Quantum bond vibrations in [3]dendralene, C₆H₈

In a Su–Schrieffer–Heeger model without Coulomb terms, 6 π electrons in all, each of spin ½, move on 6 carbon atoms, bonded along 1–2–3–4, 3–5–6. The one-electron matrix h has −t on each of the 5 bonds, and each t is the coordinate of its own untruncated oscillator, with the potential (t − 1)²/κ and the quantum ω. In units of an unstrained bond's hopping, κ = 0.5 and ω = 0.2. Enclose the ground energy E, counted from the free oscillators' zero-point energy.

Bounds are rounded outwards (lower ones down, upper ones up), and both terms of a bond's energy are rounded so as to lower it. The tables' gaps come from the printed numbers.

At t = 1, det(x + h) = (x − 1)(x + 1)(x⁴ − 4x² + 1). The occupied Hückel levels are −1.932, −1.000, −0.518, which before rounding give −6.899. A Lewis structure that doubles 1–2, 3–4, 5–6, at t = 1.5, gives E ≤ −3·2.5 = −7.5.

At any geometry the electrons' energy is at least −tr|X|, with X = h − μ, and tr|X| ≤ tr(A + XA⁻¹X)/2 for every matrix A > 0. That is quadratic in the t's, so H lies above a set of softened harmonic oscillators. For μ = 0 and a diagonal A, each atom adds −A/2. A bond gains −ct², with c the mean of 1/A on its two atoms, and its ground energy is −c/(1 − κc) + (ω/2)(√(1 − κc) − 1).
A = 1.8, as in McClelland's bound, gives E ≥ −6·0.9 − 5(0.7693 + 0.0151) = −9.322. Better, take A = 1.4 on the three atoms with one bond, 2 on the two atoms with two bonds and 2.3 on the one atom with three bonds:
two bonds of type 1–2: c = 17/28, 1 − κc = 39/56, energy −0.8718 − 0.0166
one bond of type 1–3: c = 185/322, 1 − κc = 459/644, energy −0.8062 − 0.0156
two bonds of type 2–3: c = 43/92, 1 − κc = 141/184, energy −0.61 − 0.0125
So E ≥ −(3·1.4 + 2·2 + 1·2.3)/2 − 2·0.8884 − 1·0.8218 − 2·0.6225 = −9.0936.

From above, relaxing the bonds to t = 1 + κp, with p the bond order, moves the levels to −2.50, −1.47, −0.84, at an elastic cost of 1.372. From the unrounded levels, that determinant gives E ≤ −8.248, and mixing in states with one phonon and one electron–hole pair gives E ≤ −8.264 (10 ms). The unrounded levels' HOMO–LUMO gap goes from 1.035 to 1.680. The tables give upper minus lower bound relative to the upper bound's gain over Hückel, here 1.365. The choice A = |X|, with μ at the Fermi level, makes the inequality exact at one geometry. At the relaxed one its diagonal is 1.37, 1.78, 2.07, 1.24, 1.78, 1.37. The first two rows are worked above, and each later bound is a separate certificate with a full matrix A.
A | E ≥ | gap
a number | −9.322 | 78%
by number of bonds | −9.0936 | 61%
|X| with every t ≈ 1.34 | −8.457 | 14%
|X| at the relaxed geometry | −8.348 | 6.2%
optimized (4 ms) | −8.347 | 6.1%

At the relaxed geometry the comparison potential touches the true one and is convex, so for classical nuclei that geometry is the global minimum (to 10⁻⁶ in energy). The optimized A leaves frequencies of 0.74, 0.77, 0.79, 0.85, 0.88 times ω. Against the determinant it loses 0.099, 0.88% of that in the potential's minimum and 99.12% in zero-point energy, while the phonon admixture gains 0.016. Uncertified:
bonds | Hückel p | relaxed t | mean t in the lower bound
1–2, 5–6 | 0.91 | 1.47 | 1.46
2–3, 3–5 | 0.41 | 1.18 | 1.18
3–4 | 0.82 | 1.43 | 1.42

one change | range of relaxed t | E ≥, relaxed A | E ≥, optimized A | E ≤ | gap
ω = 0.03 | as above | −8.264 | −8.264 | −8.251 | 0.96%
ω = 0.3 | as above | −8.397 | −8.395 | −8.272 | 9.0%
ω = 0.5 | as above | −8.495 | −8.489 | −8.285 | 15%
ω = 1 | as above | −8.740 | −8.720 | −8.312 | 29%
κ = 0.1 | 1.04 to 1.09 | −7.190 | −7.190 | −7.169 | 7.8%
κ = 0.2 | 1.08 to 1.18 | −7.480 | −7.479 | −7.440 | 7.2%
κ = 0.3 | 1.11 to 1.28 | −7.769 | −7.769 | −7.714 | 6.7%
κ = 1.2 | 1.35 to 2.15 | −10.378 | −10.376 | −10.228 | 4.4%
κ = 1.5 | 1.40 to 2.44 | −11.252 | −11.250 | −11.083 | 4.0%